Quantum Max Cut on a polyhedron of 14 triangles and 3 quadrilaterals, with weights

On 12 qubits, hᵢⱼ = (1 − SWAPᵢⱼ)/2 projects on a singlet. Bound the top eigenvalue λ of Σ w hᵢⱼ over the 27 edges:
w = 3 on 7–8, 7–9, 8–9
w = 2 on the path 1–2–…–7, 1–3, 1–5, 2–6, 4–6, 4–8, 4–9, 5–7, 5–9, 6–8, 7–11, 7–12, 8–10, 8–12, 9–10, 9–11, 10–11, 10–12, 11–12

Bounds are rounded outwards (lower ones down, upper ones up). Percentages come from the printed bounds, and the share of λ that the matching achieves is rounded down.

Any state's score bounds λ from below. A maximum cut, {1,3,6,8,9,11,12} | {2,4,5,7,10}, misses 1–3, 4–5, 5–7, 6–8, 8–9, 8–12, 9–11, 11–12, and scores 40/2 as a product state. Singlets on the matching 1–2, 3–4, 5–6, 7–9, 8–10, 11–12 leave 1/4 on the other edges, and score 13 + 44/4 = 24.

From above, a star of d edges has Σh ≤ (d+1)/2, so the positive parts of 2⟨h⟩ − 1 form a fractional matching. Its dual, yᵢ + yⱼ ≥ w with y = 3/2 on {7,8,9} and 1 on {1…6,10,11,12}, gives λ ≤ (57 + 13.5)/2 = 35.25.

Squares of Hermitian operators are nonnegative, and expand by h² = h and {hᵢⱼ, hᵢₖ} = (hᵢⱼ + hᵢₖ − hⱼₖ)/2. Images are under the 6 symmetries generated by (1 2)(5 6)(8 9)(11 12) and (1 3)(4 5)(7 8)(10 11).
  (9 − 5h₁,₅ − 2(h₄,₅ + h₅,₆) − 3(h₅,₇ + h₅,₉))² = 81 − 40h₁,₅ − 19(h₄,₅ + h₅,₆) − 27(h₅,₇ + h₅,₉) − 5(h₁,₄ + h₁,₆) − 7.5(h₁,₇ + h₁,₉) − 2h₄,₆ − 3(h₄,₇ + h₄,₉ + h₆,₇ + h₆,₉) − 4.5h₇,₉, weight 6, 3 images
  (5 − (h₄,₈ + h₆,₈) − 2(h₇,₈ + h₈,₉ + h₈,₁₀ + h₈,₁₂))² ≤ 25 − 4.5(h₄,₈ + h₆,₈) − 8(h₇,₈ + h₈,₉ + h₈,₁₀ + h₈,₁₂) − 0.5h₄,₆ − (h₄,₉ + h₆,₇) − 2(h₇,₉ + h₇,₁₂ + h₉,₁₀ + h₁₀,₁₂) (non-edges dropped), weight 12, 3 images
  (3 − 2(h₁,₂ + h₁,₃ + h₂,₃))² = 9 − 6(h₁,₂ + h₁,₃ + h₂,₃), weight 41
  (3 − 2(h₇,₈ + h₇,₁₂ + h₈,₁₂))² = 9 − 6(h₇,₈ + h₇,₁₂ + h₈,₁₂), weight 21, 3 images
  (3 − 2(h₁₀,₁₁ + h₁₀,₁₂ + h₁₁,₁₂))² = 9 − 6(h₁₀,₁₁ + h₁₀,₁₂ + h₁₁,₁₂), weight 37
The weighted sum is ≥ 0, with constant 3×6×81 + 3×12×25 + 41×9 + 3×21×9 + 37×9 = 3627. Dropping non-edges, each coefficient of −h should reach 123w:
  1–2, 1–3, 2–3: 41×6 = 246
  1–5, 2–6, 3–4: 6×40 = 240, short by 6 each
  4–5, 4–6, 5–6: 2×6×19 + 6×2 + 12×0.5 = 246
  4–8, 4–9, 5–7, 5–9, 6–7, 6–8: 6×3 + 6×27 + 12×4.5 + 12×1 = 246
  7–8, 7–9, 8–9: 6×4.5 + 2×12×8 + 12×2 + 21×6 = 369
  7–11, 7–12, 8–10, 8–12, 9–10, 9–11: 12×2 + 12×8 + 21×6 = 246
  10–11, 10–12, 11–12: 12×2 + 37×6 = 246
Since h ≤ 1, λ ≤ (3627 + 18)/123 < 29.6342.

Diagonalization certifies 27.7588 ≤ λ ≤ 27.7589. Measured from the lower end, the stars are 27% off and these squares 6.8%. At level k of a hierarchy, a semidefinite program finds the best sum of squares of degree-k polynomials in Paulis or swaps:
  Pauli level 1 (16 moments): λ ≤ 37.8751, 36% off
  swap level 1 (286 moments): λ ≤ 28.1022, 1.2% off
  Pauli level 2 (286 moments, 0.3 s): λ ≤ 27.9487, 0.68% off

Uncertified ⟨h⟩ at swap level 1 (in brackets, the top eigenstate), for one edge of each symmetry class: 0.47 (0.46) on 1–2, 0.80 (0.81) on 1–5, 0.43 (0.44) on 4–5, 0.40 (0.37) on 4–8, 0.46 (0.48) on 7–8, 0.49 (0.48) on 7–11, 0.50 (0.50) on 10–11. The relaxation puts 12.002 on the 36 pairs within {1…9}, where a total spin ≥ 1/2 allows (9 − 1)(9 + 3)/8 = 12. That constraint alone gains almost nothing.

Total spin 6 scores 0. For each lower total spin S, the top eigenvalue, and its bound from swap level 1 with ⟨hS²⟩ = S(S+1)⟨h⟩ imposed:
  S = 5, irrep [11,1], dimension 12 − 1 = 11: x/2 ≈ 9.090, where x⁴ − 47x³ + 794x² − 5732x + 14952 = 0; bound 9.124
  S = 4, irrep [10,2], dimension 66 − 12 = 54: 15.352; bound 15.834
  S = 3, irrep [9,3], dimension 220 − 66 = 154: 20.265; bound 21.024
  S = 2, irrep [8,4], dimension 495 − 220 = 275: 23.817; bound 24.725
  S = 1, irrep [7,5], dimension 792 − 495 = 297: 26.256; bound 27.103
  S = 0, irrep [6,6], dimension 924 − 792 = 132: 27.759; bound 28.088
Only S = 0 has a bound reaching λ.

By the printed squares alone, the matching achieves 24/29.6342 ≥ 80.9% of λ.